Two-sided bounds on the two lowest ³F° levels of the two-electron ion with Z = 1.25

Two electrons move in continuous space around a fixed nucleus of charge 1.25. In atomic units,
H = p₁²/2 + p₂²/2 − 1.25/r₁ − 1.25/r₂ + 1/r₁₂.
The ³F° sector has L = 3, odd parity and antisymmetry in the positions of 1 and 2. Its continuum starts at E∞ = −0.78125, the 1s energy of the one-electron ion. Enclose its lowest levels E₁ ≤ E₂, relative to the binding energies Bₖ = E∞ − Eₖ.

Bounds and the final ranges are rounded outwards (lower ends down, upper ends up). Gaps, shortfalls and percentages come from the printed numbers, unless stated otherwise.

Dropping the repulsion. Removing the positive term 1/r₁₂ lowers every level and leaves the hydrogenic energies −0.78125/n₁² − 0.78125/n₂², of which those with both particles above 1s lie in the continuum. So E₁ ≥ −0.830078125 (1s4f), E₂ ≥ −0.812500000 (1s5f), E₃ ≥ −0.802951389 (1s6f) and E₄ ≥ −0.797193878 (1s7f). These products are antisymmetrized. The radial functions begin 1s ∝ exp(−1.25r), 4f ∝ r³ exp(−0.3125r), 5f ∝ r³(1 − 0.0625r) exp(−0.25r), 6f ∝ r³(1 − (5/48)r + 0.00241r²) exp(−(5/24)r) and 7f ∝ r³(1 − 0.134r + 0.00531r² − 6.33e-5r³) exp(−(5/28)r).

Bazley's projection. Part of the repulsion can be put back: summed over the lowest j of these states, Cauchy–Schwarz gives 1/r₁₂ ≥ Σ |m⟩(D⁻¹)ₘₙ⟨n| with Dₘₙ = ⟨m|r₁₂|n⟩. For 1s4f, 1s5f, 1s6f and 1s7f,
D ≈ [14.5, −4.24, −1.56, −0.881; −4.24, 25.2, −7.20, −2.72; −1.56, −7.20, 38.4, −10.5; −0.881, −2.72, −10.5, 54.0],
D⁻¹ ≈ [0.0742, 0.0147, 0.00667, 0.00325; 0.0147, 0.0456, 0.0104, 0.00456; 0.00667, 0.0104, 0.0300, 0.00647; 0.00325, 0.00456, 0.00647, 0.0201],
whose diagonal keeps 95%, 91%, 86% and 79% of their mean repulsions 0.0781, 0.0500, 0.0347 and 0.0255. Adding such a matrix, unrounded, to the j energies and diagonalizing gives the bounds below, for some of the j tried. States left out keep their energies, and are named in brackets where they set a bound.
j | up to | E₁ ≥ | E₂ ≥ | E₃ ≥
1 | 1s4f | −0.812500000 (1s5f) | −0.802951389 (1s6f) | −0.797193878 (1s7f)
2 | 1s5f | −0.802951389 (1s6f) | −0.797193878 (1s7f) | −0.793457032 (1s8f)
3 | 1s6f | −0.797193878 (1s7f) | −0.793457032 (1s8f) | −0.790895062 (1s9f)
4 | 1s7f | −0.793457032 (1s8f) | −0.790895062 (1s9f) | −0.789062500 (1s10f)
16 | 1s19f | −0.783206863 | −0.783203125 (1s20f) | −0.783021542 (1s21f)
20 | 1s23f | −0.783206863 | −0.782606337 (1s24f) | −0.782501914
21 | 1s24f | −0.783206863 | −0.782501914 | −0.782500000 (1s25f)
23 | 1s26f | −0.783206863 | −0.782501914 | −0.782321674 (1s27f)
25 | 1s28f | −0.783206863 | −0.782501914 | −0.782178954 (1s29f)
26 | 1s29f | −0.783206863 | −0.782501914 | −0.782119163
28 | 1s31f | −0.783206863 | −0.782501914 | −0.782119163

Temple and Lehmann. Take the bound on E₃, rounded down, as ρ = −0.78212. No level lies between E₂ and ρ, so (H − E₂)(H + 0.78212) ≥ 0. Any ψ with ⟨H⟩ < −0.78212 and variance σ² then gives E₂ ≥ ⟨H⟩ − σ²/(−0.78212 − ⟨H⟩). Temple's bound uses the second Rayleigh–Ritz function, and Lehmann's the function that maximizes the right-hand side, among
ψ = [w₂³P(Ω) + w₁w₂²P(Ω − 2) + w₁²w₂P(Ω − 4) + w₁³P(Ω − 6)] exp(−1.25r₁ − 0.044r₂) + [w₂³P(Ω − 2) + w₁w₂²P(Ω − 3)] exp(−0.96r₁ − 0.96r₂) − (1 ↔ 2),
where wⱼ = xⱼ + iyⱼ, and each P(n) is any polynomial of degree n in r₁, r₂, r₁₂ (absent for n < 0). For φ = w₂³ exp(−1.25r₁ − 0.044r₂), with θᵢ the angle at particle i,
Hφ/φ ≈ −0.782218 − 1.074/r₂ + 1/r₁₂,
[H, r₁₂]φ/φ ≈ −5/r₁₂ + 1.25 cos θ₁ + 0.044 cos θ₂ + 3w₁/(w₂r₁₂),
so a factor 1 + 0.5r₁₂ cancels φ's pole at r₁₂ = 0. In ψ the exchange term adds a node there, which changes that factor to 1 + 0.25r₁₂. The table gives the Ritz upper bound, that function's variance, the two lower bounds, and the gap from Lehmann to Ritz.
Ω | terms | Ritz | σ² | Temple | Lehmann | gap/B₂ | seconds
1 | 4 | −0.782470 | 3.83e-8 | −0.78258 | −0.782568 | 0.078 | 0.04
2 | 12 | −0.782498 | 3.98e-8 | −0.78261 | −0.782531 | 0.026 | 0.1
3 | 29 | −0.7824999 | 3.05e-8 | −0.782581 | −0.7825027 | 0.0022 | 0.2
4 | 60 | −0.7825000 | 1.98e-8 | −0.782553 | −0.7825026 | 0.0021 | 0.5
5 | 110 | −0.7825000 | 1.20e-8 | −0.782532 | −0.7825025 | 0.0020 | 1
6 | 185 | −0.7825000 | 6.93e-9 | −0.782519 | −0.7825024 | 0.0019 | 4
7 | 291 | −0.78250007 | 3.72e-9 | −0.7825099 | −0.7825021 | 0.0016 | 10
Interval arithmetic certifies −0.7825021 ≤ E₂ ≤ −0.78250007, and the upper bound gives the scale B₂ ≈ 0.001250.

A certificate of 9 terms:
ψ = (1 + 0.0034r₁₂ + 0.0048r₂² − 0.0021r₁r₂ + 0.0021r₁r₁₂ − 0.000016r₁₂² − 0.000048r₂³ + 0.00002r₁r₂² − 0.00002r₁r₂r₁₂) w₂³ exp(−1.25r₁ − 0.044r₂) − (1 ↔ 2)
has ⟨H⟩ ≈ −0.78228529 and σ² ≈ 3.595e-8. Subtracting 3.595e-8/0.00016529 gives E₂ ≥ −0.7825028, which is 0.0022 B₂ short of the upper bound. Refitting without each term in turn, with unrounded coefficients, multiplies the shortfall by 1.0, 1.6, 4.6, 1.6, 1.6, 1.6, 12, 1.6, 1.6. With so few terms the bound is still weaker than Bazley's −0.782501914.

What mattered for E₂. With the space at Ω = 5 restricted in one way at a time, the unrounded bounds lie this far from the unrounded Ritz value at Ω = 7, in units of B₂:
restriction | terms | Ritz above | Lehmann below
full space | 110 | 8.3e-6 | 0.0019
without exp(−0.96r₁ − 0.96r₂) | 80 | 9.7e-6 | 0.0019
no r₁₂ in P | 50 | 3.4e-5 | 0.0050
even powers of r₁₂ in P | 70 | 2.3e-5 | 0.0022
P linear in r₁₂ | 81 | 8.5e-6 | 0.0019
P quadratic in r₁₂ | 98 | 8.4e-6 | 0.0019
only the factor w₂³ | 76 | 9.7e-6 | 0.0019
exact cusps for each factor and exponential | 89 | 0.017 | 0.0021

Level 1. The lower bound on E₂, rounded down, now serves as ρ = −0.782503, with
ψ = [w₂³P(Ω) + w₁w₂²P(Ω − 2) + w₁²w₂P(Ω − 4) + w₁³P(Ω − 6)] exp(−1.25r₁ − 0.094r₂) + [w₂³P(Ω − 2) + w₁w₂²P(Ω − 3)] exp(−0.96r₁ − 0.96r₂) − (1 ↔ 2). Its first term has Hφ/φ ≈ −0.785668 − 0.874/r₂ + 1/r₁₂.
Ω | terms | Ritz | σ² | Temple | Lehmann | gap/B₁ | seconds
0 | 1 | −0.782707 | 1.73e-6 | −0.7912 | −0.7912 | 4.3 | 0.02
1 | 4 | −0.783117 | 3.18e-7 | −0.78364 | −0.78345 | 0.17 | 0.03
2 | 12 | −0.783188 | 8.20e-8 | −0.78331 | −0.783227 | 0.020 | 0.09
3 | 29 | −0.783201045 | 2.161e-8 | −0.783233 | −0.7832088 | 0.0040 | 0.2
4 | 60 | −0.783202988 | 6.67e-9 | −0.7832126 | −0.7832049 | 9.8e-4 | 0.5
5 | 110 | −0.783203230 | 1.38e-9 | −0.7832053 | −0.78320376 | 2.7e-4 | 1
6 | 185 | −0.783203256 | 2.69e-10 | −0.78320365 | −0.78320339 | 6.9e-5 | 4
7 | 291 | −0.783203258 | 4.065e-11 | −0.783203317 | −0.783203289 | 1.6e-5 | 10
So −0.783203289 ≤ E₁ ≤ −0.783203258, and the upper bound gives the scale B₁ ≈ 0.001953.

A certificate of 8 terms:
ψ = (1 + 0.046r₂ + 0.0063r₁₂ − 0.001r₁r₂ + 0.001r₁r₁₂ − 0.000081r₁₂² + 0.000016r₂³ + 0.0000004r₁₂³) w₂³ exp(−1.25r₁ − 0.094r₂) − (1 ↔ 2)
has ⟨H⟩ ≈ −0.78319532 and σ² ≈ 1.099e-8. Subtracting 1.099e-8/0.00069232 gives E₁ ≥ −0.7832112, which is 0.0041 B₁ short of the upper bound. Refitted without each term in turn, the shortfall grows by factors of 6.4, 6.1, 2.5, 5.2, 5.2, 1.7, 20, 1.4. With so few terms the bound is still weaker than Bazley's −0.783206863.

Lehmann's bound on E₁ at Ω = 5, with other proved values of ρ, each rounded down, and its shortfall from the upper bound −0.783203258:
level that ρ bounds, and how | ρ | E₁ ≥ | shortfall/B₁
E₂, Bazley, j = 16 | −0.783203125 | −0.7876 | 2.3
E₂, as above | −0.782503 | −0.78320376 | 2.6e-4
Lehmann's method can also skip a level. Bazley gives E₃ ≥ −0.78212, and if (H − E)(H + 0.78212) is negative on a two-dimensional space, then two levels lie in between, so E₁ > E. At Ω = 5 that gives E₁ ≥ −0.78320359, and cuts the shortfall from 2.6e-4 to 1.7e-4 B₁.
Taking E∞ for ρ, as if no level lay between, would return −0.78232, which exceeds the upper bound and is false.

Uncertified moments of three trial functions for E₁, where a cusp is the mean logarithmic slope of ψ at contact:
function | Ritz, Ω = 2 | Lehmann, Ω = 2 | Ritz, Ω = 7
⟨r₁⟩ = ⟨r₂⟩ | 34.61 | 32.76 | 36.60
⟨r₁₂⟩ | 68.03 | 64.33 | 72.00
⟨1/r₁₂⟩ | 0.01625 | 0.01718 | 0.01563
cusp in r₁ (Kato's value: −1.25) | −1.250 | −1.250 | −1.250

Bazley's slack. At j = 28, with an eigenvector of about 0.607 1s7f − 0.523 1s6f − 0.462 1s8f + 0.27 1s5f + …, the bound E₁ ≥ −0.783206863 falls short of the best upper bound by 0.0018 B₁. By the unrounded bounds, adding the single state 2p3d recovers 0.39% of the shortfall, 2s4f 0.022%, 2p4d 4.1%, 3p3d 0.051%, 3s4f 0.0025% and 3p4d 0.57%. These gains needn't add, and these states together recover 4.8%.

What follows. Far out, the outer electron feels −0.25/r, so B = 0.03125/ν² defines an effective quantum number ν. For E₂ Lehmann's bound is not the best one, and the better one is used for Bₖ. One unit of energy is about 27.211 eV, and the approximate values come from the lower ends. The last 3 columns show how far each lower bound falls short of the best upper one, divided by that level's scale.
k | Bₖ | ≈ Bₖ in eV | ν | no repulsion | Bazley | Lehmann
1 | 0.001953258 to 0.001953289 | 0.0532 | 3.99983 to 3.99987 | 24 | 0.0018 | 1.6e-5
2 | 0.001250070 to 0.001251914 | 0.0340 | 4.996 to 5.000 | 24 | 0.0015 | 0.0016